N-representability conditions along a potential curve: starting from 6 electrons in 5 orbitals of the singlet [N]SN with its S–N3 bond stretched to 1.95 Å

We compare three geometries.
A. The singlet H₂N₂S (SMILES [N]SN, with its heavy atoms numbered from the left), with its S–N3 bond stretched from 1.70 to 1.95 Å. It lies in the xy plane. Bond lengths in Å: N1–S 1.44.
B. The singlet H₂N₂S, with its S–N3 bond stretched from 1.70 to 2.80 Å. It lies in the xy plane. Bond lengths in Å: N1–S 1.44.
C. The singlet H₂N₂S, with its S–N3 bond stretched from 1.70 to 4.05 Å. It lies in the xy plane. Bond lengths in Å: N1–S 1.44.

We keep 6 electrons in 5 localized RHF/cc-pVDZ orbitals, and freeze the other 26. Filled in the mean field: 1 = π(N1–S), 2 = πz(N1–S), 3 = pz(N3). Empty: 4 = σ*(N1–S–N3), 5 = πz*(N1–S).

H = Σ h_pq E_pq + ½ Σ (pq|rs)(E_pq E_rs − δ_qr E_ps), where E_pq = a_p†a_q + b_p†b_q, and a and b annihilate up and down electrons. Our bounds are for this finite model, defined by these rounded integrals, with h_pq = h_qp, (pq|rs) = (qp|rs) = (rs|pq) and all others zero. Repulsion integrals under 3 were replaced by their mean field. All energies are in millihartree. H leaves out the nuclear repulsion and the frozen electrons' energy, which change with the geometry, so only the gaps can be compared between geometries. Each integral is given at A/B/C.
h11 = −2304/−2263/−2184, h22 = −2241/−2200/−2140, h33 = −1873/−1592/−1381, h44 = −1894/−1921/−1862, h55 = −2026/−1959/−1880, h14 = 32/59/76, h23 = 5/17/0, h25 = −158/−138/−116, h35 = 55/31/6
(11|11) = 576/515/485, (11|22) = 421/429/429, (11|33) = 212/167/120, (11|44) = 364/391/377, (11|55) = 488/463/446, (22|22) = 454/459/461, (22|33) = 227/166/119, (22|44) = 362/354/340, (22|55) = 441/452/456, (33|33) = 608/625/634, (33|44) = 384/294/253, (33|55) = 228/164/117, (44|44) = 448/389/362, (44|55) = 359/371/363, (55|55) = 519/517/513
(12|12) = 17/19/19, (14|14) = 76/108/108, (15|15) = 20/16/15, (23|23) = 6/0/0, (24|24) = 13/11/10, (25|25) = 124/133/136, (34|34) = 16/11/10, (35|35) = 22/5/0, (45|45) = 13/15/15
(11|14) = −103/−88/−58, (11|23) = −26/−11/0, (11|25) = 109/80/56, (11|35) = −43/−21/−3, (22|14) = −15/−26/−26, (22|23) = −12/−7/0, (22|25) = 7/17/24, (22|35) = −32/−20/−3, (33|14) = 54/40/17, (33|23) = 18/6/0, (33|25) = −24/−16/−8, (33|35) = 72/40/6, (44|14) = 27/−15/−35, (44|23) = 5/−3/0, (44|25) = −19/18/35, (44|35) = 9/−3/0, (55|14) = −72/−84/−76, (55|23) = −23/−12/0, (55|25) = 94/94/91, (55|35) = −44/−25/−4
(12|15) = 11/7/3, (12|24) = 3/0/0, (12|45) = −12/−14/−15, (13|15) = −3/0/0, (13|34) = 4/0/0, (14|23) = 14/8/0, (14|25) = −74/−95/−98, (14|35) = 21/10/0, (15|24) = −9/−11/−12, (15|45) = −6/−6/−6, (23|25) = −20/−10/0, (23|35) = 6/0/0, (24|45) = −6/0/0, (25|35) = −19/−9/0

We want one set of conditions that bounds the energy E of the lowest singlet well at all three geometries. Which are needed where? The variational 2-RDM (two-electron reduced density matrix) lower bound, or bootstrap, is a semidefinite program. Its unknowns are the one- and two-body moments (expectation values), and it minimizes ⟨H⟩ under conditions that the true state meets. The moments that it finds, the minimizer, need not be those of any state. They can be taken real, and averaged over spin rotations and the changes of orbitals' signs that leave H unchanged. We start with the sum rules ⟨N⟩ = 6, ⟨E_pq N⟩ = 6⟨E_pq⟩ and ⟨S²⟩ = 0, and with ⟨O†O⟩ ≥ 0 for every O that removes two electrons (the P condition), adds two (Q) or moves one (G). At each step we try further conditions, going on to larger ones, up to a limit, if none gains much. We shortlist them by their results, and from that list keep the cheapest that lowers the largest gap at least two thirds as much as the best.

For orbital 1, say, α1 = a1†a1, β1 = b1†b1, α1′ = 1 − α1, n1 = E11, m1 = 2 − n1, q1 = n1 − 1, S1 is its spin, and z1, s1 and d1 project on zero, single and double occupation. Numbers are computed in floating point unless they are called proved. Proved bounds are rounded outwards. Unproved energies and gains can be off by 1 in their last digit, as we round them so that they add up. Working uses the printed numbers, an expectation value given without working uses the unrounded moments, and a 0 may be a small number rounded.

The upper bounds come from trial states. Their main configurations are given as the number of electrons in each orbital, with their weights rounded down.
At A, the lowest singlet eigenvector is at −7856.530, with 22200 91.6%, 11211 2.1%, 20202 2.1%, 12210 1.0%, 12111 0.78%, 21201 0.61%.
At B, the lowest singlet eigenvector is at −7569.253, with 22200 91.0%, 11211 2.9%, 20202 2.5%, 02220 1.2%, 12210 0.76%, 21201 0.73%.
At C, the lowest singlet eigenvector is at −7272.355, with 22110 85.4%, 12120 7.9%, 11121 2.7%, 20112 2.6%, 10122 0.83%, 21111 0.28%.

Step 1. P, Q and G leave gaps of 3.469, 7.845 and 12.594.

We look at A. We show a few of the moments, rounded, in units of 10⁻⁴. We mostly pick ones that differ a lot from the trial state's, or that a test below depends on.
moment | meaning | trial state | minimizer
m3 | holes in pz(N3) | 168 | 274
z1 | π(N1–S) empty | 73 | 98
m3n4 | holes in pz(N3) times electrons in σ*(N1–S–N3) | 103 | 299
S1·S4 | spin correlation of π(N1–S) and σ*(N1–S–N3) | −286 | −322
S3·S5 | spin correlation of pz(N3) and πz*(N1–S) | −90 | −164
E41² | a pair from π(N1–S) to σ*(N1–S–N3) | −1430 | −1731
E41E52 | electrons from π(N1–S) to σ*(N1–S–N3) and from πz(N1–S) to πz*(N1–S) | 2747 | 2982
Against the trial state, the minimizer changes the terms of H that move no electrons by +7.18. Among the others, it saves most on moving two electrons from π(N1–S) and πz(N1–S) to σ*(N1–S–N3) and πz*(N1–S) (−3.51), then a pair from π(N1–S) to σ*(N1–S–N3) (−2.29), then a pair from πz(N1–S) to πz*(N1–S) (−2.20).
With K = n4 + n5 electrons excited, ⟨K(K − 1)⟩/⟨K⟩ would be 1 for double excitations alone. It is 0.92 in the trial state and 1.11 in the minimizer, whose excitations come in larger bunches.

To find the numbered tests, we scan thousands of simple inequalities at the minimizer, and pick a few that it breaks, favouring short ones with a large estimated gain.

(1) W = 5 S1·S4 − 3 S1·S5 vanishes unless π(N1–S) has an unpaired electron. If only orbital 4 has one too, W ≥ −15/4, and if only 5 has, W ≥ −¾. If both have, W is ½ in the quartet and −4 or 3 in the doublets. So W ≥ −4 s1.
⟨4 s1 + 5 S1·S4 − 3 S1·S5⟩ = 4(446) + 5(−322) − 3(89) = −93, which is impossible. The trial state gives 44. Mixing in 93/137 ≈ 68% of the trial state would repair it, so alone it can close at most that much of the gap.

We look at B.
moment | meaning | trial state | minimizer
m3 | holes in pz(N3) | 42 | 601
z1 | π(N1–S) empty | 153 | 281
S1·S5 | spin correlation of π(N1–S) and πz*(N1–S) | 64 | 194
S3·S5 | spin correlation of pz(N3) and πz*(N1–S) | −21 | −302
E41² | a pair from π(N1–S) to σ*(N1–S–N3) | −2289 | −3142
Against the trial state, the minimizer changes the terms of H that move no electrons by +6.76. Among the others, it saves most on moving a pair from π(N1–S) to σ*(N1–S–N3) (−9.22), then a pair from πz(N1–S) to πz*(N1–S) (−4.48).
⟨K(K − 1)⟩/⟨K⟩ is 1.50, against 1.02 in the trial state.

(2) The spin of πz*(N1–S) can couple to π(N1–S) only while that holds one electron, and S1·S5 is −¾ in a singlet and ¼ in a triplet. So S1·S5 ≤ ¼ s1.
⟨¼ s1 − S1·S5⟩ = ¼(442) − 194 = −83.5, which is impossible. The trial state gives 34.

We look at C. The unit is now 10⁻³.
moment | meaning | trial state | minimizer
q3 | excess electrons in pz(N3) | 0 | 411
s3 | pz(N3) singly occupied | 1000 | 589
s4 | σ*(N1–S–N3) singly occupied | 884 | 341
q3q4 | excess electrons in pz(N3) times excess electrons in σ*(N1–S–N3) | 0 | −488
E41² | a pair from π(N1–S) to σ*(N1–S–N3) | 0 | −190
Against the trial state, the minimizer changes the terms of H that move no electrons by +8.16. Among the others, it saves most on moving a pair from π(N1–S) to σ*(N1–S–N3) (−20.48), then two electrons from π(N1–S) and πz(N1–S) to σ*(N1–S–N3) and πz*(N1–S) (−17.19).

(3) X = 2 q3 + q4 takes integer values, so X² ≥ X.
⟨X⟩ = ⟨2 q3 + q4⟩ = 2(411) + (−326) = 496
⟨X²⟩ = ⟨5 − 4 s3 − s4 + 4 q3q4⟩ = 5000 − 4(589) − 341 + 4(−488) = 351
⟨½X(X − 1)⟩ = ½(351) − ½(496) = −72.5, which is impossible. The trial state gives 0.2.

(4) An odd number of electrons in σ*(N1–S–N3) and πz*(N1–S) leaves a net spin. With Y = 2 q3 + q4 − n5 and T = S4 + S5, Y + 2Tz is odd, so its square is at least 1, and averaging over rotations gives 3Y² + 4T² ≥ 3.
⟨Y²⟩ = ⟨5 + n5 − 4 s3 − s4 + 2 d5 + 4 q3q4 − 4 q3n5 − 2 q4n5⟩ = 5000 + 163 − 4(589) − 341 + 2(51) + 4(−488) − 4(83) − 2(−24) = 332
⟨T²⟩ = ⟨¾ s4 + ¾ s5 + 2 S4·S5⟩ = ¾(341) + ¾(61) + 2(9) = 319.5
⟨3Y² + 4T² − 3⟩ = 3(332) + 4(319.5) − 3000 = −726, which is impossible. The trial state gives 340. So alone it can close at most 726/1066 ≈ 68% of the gap.

Erdahl's T1 condition is ⟨O†O + OO†⟩ ≥ 0 for any sum O of products of three annihilators. The three-body terms cancel. T2 is like T1, but for products of a creator followed by two annihilators. Braces limit O to some orbitals. Three sets in braces give the orbitals for each of O's three factors. Doublet or quartet limits O to that spin.
A condition's cost is its number of Lagrange multipliers: one for an equation or inequality, and r(r + 1)/2 for each spin block with r rows, which makes 1000 for P, Q and G. Its gain is the rise in the bound when we add it and solve again.
To search for good orbitals for a type of condition, we estimate the gains of many choices at one geometry, solve with up to three of the most promising, and list the best at that geometry. Other candidates may just take the orbitals of a numbered test. In all we solve with 15 conditions, and list 11.
condition | cost | gain at A | gain at B | gain at C | largest gap
(1) alone | 1 | 0.050 | 0.000 | 0.000 | 12.594
(3) alone | 1 | 0.000 | 0.000 | 4.875 | 7.845
(4) alone | 1 | 0.000 | 0.000 | 3.668 | 8.926
T2 on {3}†{5}{1,2} | 13 | 0.000 | 0.160 | 3.903 | 8.691
(2) for every choice of orbitals | 20 | 0.000 | 0.219 | 1.074 | 11.520
T1 on {1,3,4} | 37 | 0.024 | 0.016 | 5.517 | 7.829
quartet T2 on {1,3,5} | 45 | 0.000 | 0.101 | 2.720 | 9.874
quartet T1 | 55 | 0.000 | 0.000 | 0.000 | 12.594
(1) for every choice of orbitals | 60 | 0.050 | 0.122 | 2.281 | 10.313
(4) for every choice of orbitals | 60 | 0.000 | 0.000 | 3.668 | 8.926
doublet T1 on {5}{1,2,4}{2,4,5} | 66 | 0.219 | 1.325 | 3.659 | 8.935
We keep (3) alone, and the gaps become 3.469, 7.845 and 7.719.

Step 2. The largest gap is at B. The unit is now 10⁻⁴.
moment | meaning | trial state | minimizer
d4 | σ*(N1–S–N3) doubly occupied | 152 | 532
m3 | holes in pz(N3) | 42 | 601
m1n4 | holes in π(N1–S) times electrons in σ*(N1–S–N3) | 975 | 1737
S3·S5 | spin correlation of pz(N3) and πz*(N1–S) | −21 | −302
E41² | a pair from π(N1–S) to σ*(N1–S–N3) | −2289 | −3142
⟨K(K − 1)⟩/⟨K⟩ is 1.50, against 1.02 in the trial state.

(5) This tests the spins and occupations of π(N1–S), σ*(N1–S–N3) and πz*(N1–S) with the T1 operators u = a1a4b5, v = b1a4a5 and w = a1b4a5, writing (u,v) for ⟨u†v + vu†⟩.
(u,u) = ⟨α1α4β5 + α1′α4′β5′⟩ = ⟨½ m1 − ¼ m1n4 − ¼ m1n5 + ¼ n4n5 + ⅓ S1·S4 − ⅓ S1·S5 − ⅓ S4·S5⟩ = ½(1003) − ¼(1737) − ¼(982) + ¼(1022) + ⅓(−201) − ⅓(194) − ⅓(−58) ≈ −35, which is already impossible
(v,v) = ⟨β1α4α5 + β1′α4′α5′⟩ = ⟨½ m1 − ¼ m1n4 − ¼ m1n5 + ¼ n4n5 − ⅓ S1·S4 − ⅓ S1·S5 + ⅓ S4·S5⟩ = ½(1003) − ¼(1737) − ¼(982) + ¼(1022) − ⅓(−201) − ⅓(194) + ⅓(−58) ≈ 60
(w,w) = ⟨α1β4α5 + α1′β4′α5′⟩ = ⟨½ m1 − ¼ m1n4 − ¼ m1n5 + ¼ n4n5 − ⅓ S1·S4 + ⅓ S1·S5 − ⅓ S4·S5⟩ = ½(1003) − ¼(1737) − ¼(982) + ¼(1022) − ⅓(−201) + ⅓(194) − ⅓(−58) ≈ 228
(u,v) = ⟨−a1†b5†b1a5⟩ = ⟨⅔ S1·S5⟩ = ⅔(194) ≈ 129
(u,w) = ⟨−a4†b5†b4a5⟩ = ⟨⅔ S4·S5⟩ = ⅔(−58) ≈ −39
(v,w) = ⟨−a1†b4†b1a4⟩ = ⟨⅔ S1·S4⟩ = ⅔(−201) = −134
For O = 3u − 2v − w, (O,O) = 9(−35) + 4(60) + 228 − 12(129) − 6(−39) + 4(−134) = −1697, which is impossible. The trial state gives 120.

(6) The spin of σ*(N1–S–N3) can't pair fully with π(N1–S) and πz*(N1–S) at once. They have spin j ≤ 1, and its product with a spin ½ is at least −(j + 1)/2. So S4·(S1 + S5) ≥ −s4.
⟨s4 + S1·S4 + S4·S5⟩ = 224 + (−201) + (−58) = −35, which is impossible. The trial state gives 34. So alone it can close at most 35/69 ≈ 51% of the gap.

T2′ extends T2 by letting each of its two squares add its own single annihilators, on any of the same orbitals, to O.
We solve with 37 conditions, and list 12. From a long list like this one we also drop some at random, but never the best of all at that geometry.
condition | cost | gain at A | gain at B | gain at C | largest gap
(6) alone | 1 | 0.000 | 0.031 | 0.000 | 7.814
quartet T2 on {1,4} | 3 | 0.000 | 0.077 | 0.000 | 7.768
T1 on {1}{4}{5} | 4 | 0.012 | 0.471 | 0.496 | 7.374
T2 on {3,5}†{2}{5} | 13 | 0.000 | 0.217 | 1.182 | 7.628
(6) for every choice of orbitals | 30 | 0.000 | 0.043 | 0.155 | 7.802
quartet T2 on {2,3,5} | 45 | 0.063 | 0.355 | 1.190 | 7.490
T2 on {1,4}†{3}{1,4} | 46 | 0.007 | 0.977 | 0.911 | 6.868
(5) for every choice of orbitals | 60 | 0.009 | 0.447 | 0.861 | 7.398
doublet T1 on {5}{1,2,4}{2,4,5} | 66 | 0.219 | 1.325 | 2.310 | 6.520
T2′ on {1,4}†{3}{1,4} | 115 | 0.008 | 0.977 | 0.911 | 6.868
T1 on {1,2,4,5} | 220 | 0.519 | 2.685 | 4.128 | 5.160
T2 on {1,4}†{1,4}{2,3,5} | 378 | 0.312 | 2.236 | 1.278 | 6.441
We keep T1 on {1,2,4,5}, and the gaps become 2.950, 5.160 and 3.591.

Step 3. The largest gap is at B.
moment | meaning | trial state | minimizer
d4 | σ*(N1–S–N3) doubly occupied | 152 | 432
m3 | holes in pz(N3) | 42 | 575
m1n4 | holes in π(N1–S) times electrons in σ*(N1–S–N3) | 975 | 1560
m3n4 | holes in pz(N3) times electrons in σ*(N1–S–N3) | 39 | 985
E41² | a pair from π(N1–S) to σ*(N1–S–N3) | −2289 | −2708
⟨K(K − 1)⟩/⟨K⟩ is 1.46, against 1.02 in the trial state.

(7) An odd number of electrons in π(N1–S) and σ*(N1–S–N3) leaves a net spin. With Y = m1 + 2 m3 − n4 − 1 and T = S1 + S4, Y + 2Tz is odd, so 3Y² + 4T² ≥ 3.
⟨Y²⟩ = ⟨1 − m1 + 3 n4 + 2 z1 + 8 z3 + 2 d4 + 4 m1m3 − 2 m1n4 − 4 m3n4⟩ = 10000 − 958 + 3(1212) + 2(207) + 8(15) + 2(432) + 4(648) − 2(1560) − 4(985) = 9608
⟨T²⟩ = ⟨¾ s1 + ¾ s4 + 2 S1·S4⟩ = ¾(543) + ¾(349) + 2(−266) = 137
⟨3Y² + 4T² − 3⟩ = 3(9608) + 4(137) − 30000 = −628, which is impossible. The trial state gives 315.

(8) The spin of πz(N1–S) can couple to σ*(N1–S–N3) only while that holds one electron. So S2·S4 ≤ ¼ s4.
⟨¼ s4 − S2·S4⟩ = ¼(349) − 125 ≈ −38, which is impossible. The trial state gives 36.

We can ask that a few orbitals have a positive reduced density matrix, with only the electron numbers and spins that the other orbitals can complete. Its higher moments are new unknowns, shared with any other condition on those orbitals.
We solve with 17 conditions, and list 8.
condition | cost | gain at A | gain at B | gain at C | largest gap
density matrix of {2,4} | 15 | 0.000 | 0.085 | 0.000 | 5.075
T1 on {2,3,5} | 37 | 0.001 | 0.060 | 0.015 | 5.100
density matrix of {1,3,4} | 91 | 0.034 | 0.964 | 1.319 | 4.196
doublet T1 on {2}{1,4,5}{2,3,5} | 105 | 0.000 | 0.082 | 0.044 | 5.078
T1 on {1,3,4,5} | 220 | 0.052 | 0.048 | 0.148 | 5.112
density matrices of {1,2,4}, {1,3,4} and {2,4,5} | 273 | 0.238 | 1.830 | 1.711 | 3.330
T2 on {1,3,4}†{2,5}{3,5} | 276 | 0.010 | 0.594 | 0.523 | 4.566
quartet T2 on {1,2,4,5} | 300 | 0.352 | 0.541 | 0.093 | 4.619
We keep the density matrices of {1,2,4}, {1,3,4} and {2,4,5}, and the gaps become 2.712, 3.330 and 1.880.

Step 4. The largest gap is at B.
moment | meaning | trial state | minimizer
m3 | holes in pz(N3) | 42 | 405
m3n4 | holes in pz(N3) times electrons in σ*(N1–S–N3) | 39 | 558
m3n5 | holes in pz(N3) times electrons in πz*(N1–S) | 41 | 454
S3·S5 | spin correlation of pz(N3) and πz*(N1–S) | −21 | −205
E41E52 | electrons from π(N1–S) to σ*(N1–S–N3) and from πz(N1–S) to πz*(N1–S) | 3167 | 3361
⟨K(K − 1)⟩/⟨K⟩ is 1.26, against 1.02 in the trial state.

(9) This tests the amplitude for moving two electrons from π(N1–S) and πz(N1–S) to σ*(N1–S–N3) and πz*(N1–S) with the T1 operators u = a3b4a5, v = b1a2a3 and w = a1b2a3.
(u,u) = ⟨α3β4α5 + α3′β4′α5′⟩ = ⟨½ m3 − ¼ m3n4 − ¼ m3n5 + ¼ n4n5 − ⅓ S3·S4 + ⅓ S3·S5 − ⅓ S4·S5⟩ = 96
(v,v) = ⟨β1α2α3 + β1′α2′α3′⟩ = ⟨1 − ½ m1 − ½ m2 − ½ m3 + ¼ m1m2 + ¼ m1m3 + ¼ m2m3 − ⅓ S1·S2 − ⅓ S1·S3 + ⅓ S2·S3⟩ = 9182
(w,w) = ⟨α1β2α3 + α1′β2′α3′⟩ = ⟨1 − ½ m1 − ½ m2 − ½ m3 + ¼ m1m2 + ¼ m1m3 + ¼ m2m3 − ⅓ S1·S2 + ⅓ S1·S3 − ⅓ S2·S3⟩ = 9107
(u,v) = ⟨a5†b4†b1a2⟩ = ⟨⅓ E41E52 + ⅙ E51E42⟩ = 1011
(u,w) = ⟨−a5†b4†b2a1⟩ = ⟨−⅙ E41E52 − ⅓ E51E42⟩ = −341
(v,w) = ⟨−a1†b2†b1a2⟩ = ⟨⅔ S1·S2⟩ = −76
For O = 19u − 2v + w, (O,O) = 361(96) + 4(9182) + 9107 − 76(1011) + 38(−341) − 4(−76) = −8999, which is impossible. The trial state gives 8117.

We solve with 20 conditions, and list 11.
condition | cost | gain at A | gain at B | gain at C | largest gap
T1 on {3}{1,4}{2,5} | 46 | 0.036 | 0.144 | 0.000 | 3.186
quartet T1 | 55 | 0.000 | 0.000 | 0.000 | 3.330
T2 on {1,4}†{2,5}{3,5} | 126 | 0.000 | 0.121 | 0.001 | 3.209
quartet T2 on {1,2,4,5} | 300 | 0.154 | 0.166 | 0.011 | 3.164
doublet T1 on {1,4}{1,3,5}{1,2,3,5} | 351 | 0.276 | 0.348 | 0.111 | 2.982
density matrices of {1,2,3}, {1,3,5}, {1,4,5} and {2,3,5} | 364 | 0.389 | 0.700 | 0.358 | 2.630
T2 on {2,3,5}†{1,4}{2,3} | 378 | 0.380 | 0.295 | 0.044 | 3.035
T2′ on {2,3,5}†{1,4}{2,5} | 673 | 0.330 | 0.385 | 0.061 | 2.945
all of T1 | 875 | 0.780 | 0.607 | 0.176 | 2.723
quartet T2 | 1275 | 1.013 | 1.010 | 0.216 | 2.320
T2′ on {1,2,3,4}†{1,4}{1,3,4,5} | 1921 | 0.475 | 1.197 | 0.458 | 2.237
We keep quartet T2, and the gaps become 1.699, 2.320 and 1.664.

Step 5. The largest gap is at B.
moment | meaning | trial state | minimizer
m3 | holes in pz(N3) | 42 | 164
n4 | electrons in σ*(N1–S–N3) | 696 | 845
S3·S5 | spin correlation of pz(N3) and πz*(N1–S) | −21 | −80
E41² | a pair from π(N1–S) to σ*(N1–S–N3) | −2289 | −2412
E41E52 | electrons from π(N1–S) to σ*(N1–S–N3) and from πz(N1–S) to πz*(N1–S) | 3167 | 3393

We solve with 7 conditions, and list 6.
condition | cost | gain at A | gain at B | gain at C | largest gap
quartet T1 | 55 | 0.000 | 0.000 | 0.000 | 2.320
density matrices of {1,2,3}, {1,2,5}, {1,3,5} and {1,4,5} | 364 | 0.027 | 0.104 | 0.145 | 2.216
doublet T1 | 820 | 0.061 | 0.108 | 0.045 | 2.212
all of T1 | 875 | 0.061 | 0.108 | 0.045 | 2.212
T2 on {1,3,4,5}†{1,2,4,5}{1,2,3,4,5} | 5476 | 0.386 | 0.802 | 0.141 | 1.523
T2′ on {1,3,4,5}†{1,2,3,4}{1,2,4,5} | 6073 | 0.886 | 1.443 | 0.812 | 0.877
We keep T2′ on {1,3,4,5}†{1,2,3,4}{1,2,4,5}, and the gaps become 0.813, 0.877 and 0.852.

The non-parallelity error, the largest gap less the smallest, has gone from 9.125 to 0.064. For comparison, P, Q and G would leave 1.962, 4.282 and 3.538 with all of T1 at a cost of 875, or 0.376, 0.648 and 0.587 with all of T2′ at a cost of 10455.

For the conditions that we kept, the Lagrange multipliers write H as a constant plus terms with nonnegative expectation values (a sum-of-squares certificate, too long to print). Rounding them and the trial states, checking in exact arithmetic and rounding the result outwards proves −7857.343 ≤ E(A) ≤ −7856.530, −7570.130 ≤ E(B) ≤ −7569.252 and −7273.208 ≤ E(C) ≤ −7272.355.
Evaluating the certificate in the trial state shows where the remaining gap at B is, rounded so as to add up: 0.014 in Q, 0.495 in G, 0.003 in the density matrices of {1,2,4}, {1,3,4} and {2,4,5}, 0.027 in quartet T2 and 0.338 in T2′ on {1,3,4,5}†{1,2,3,4}{1,2,4,5}. The other conditions have under 0.001 each.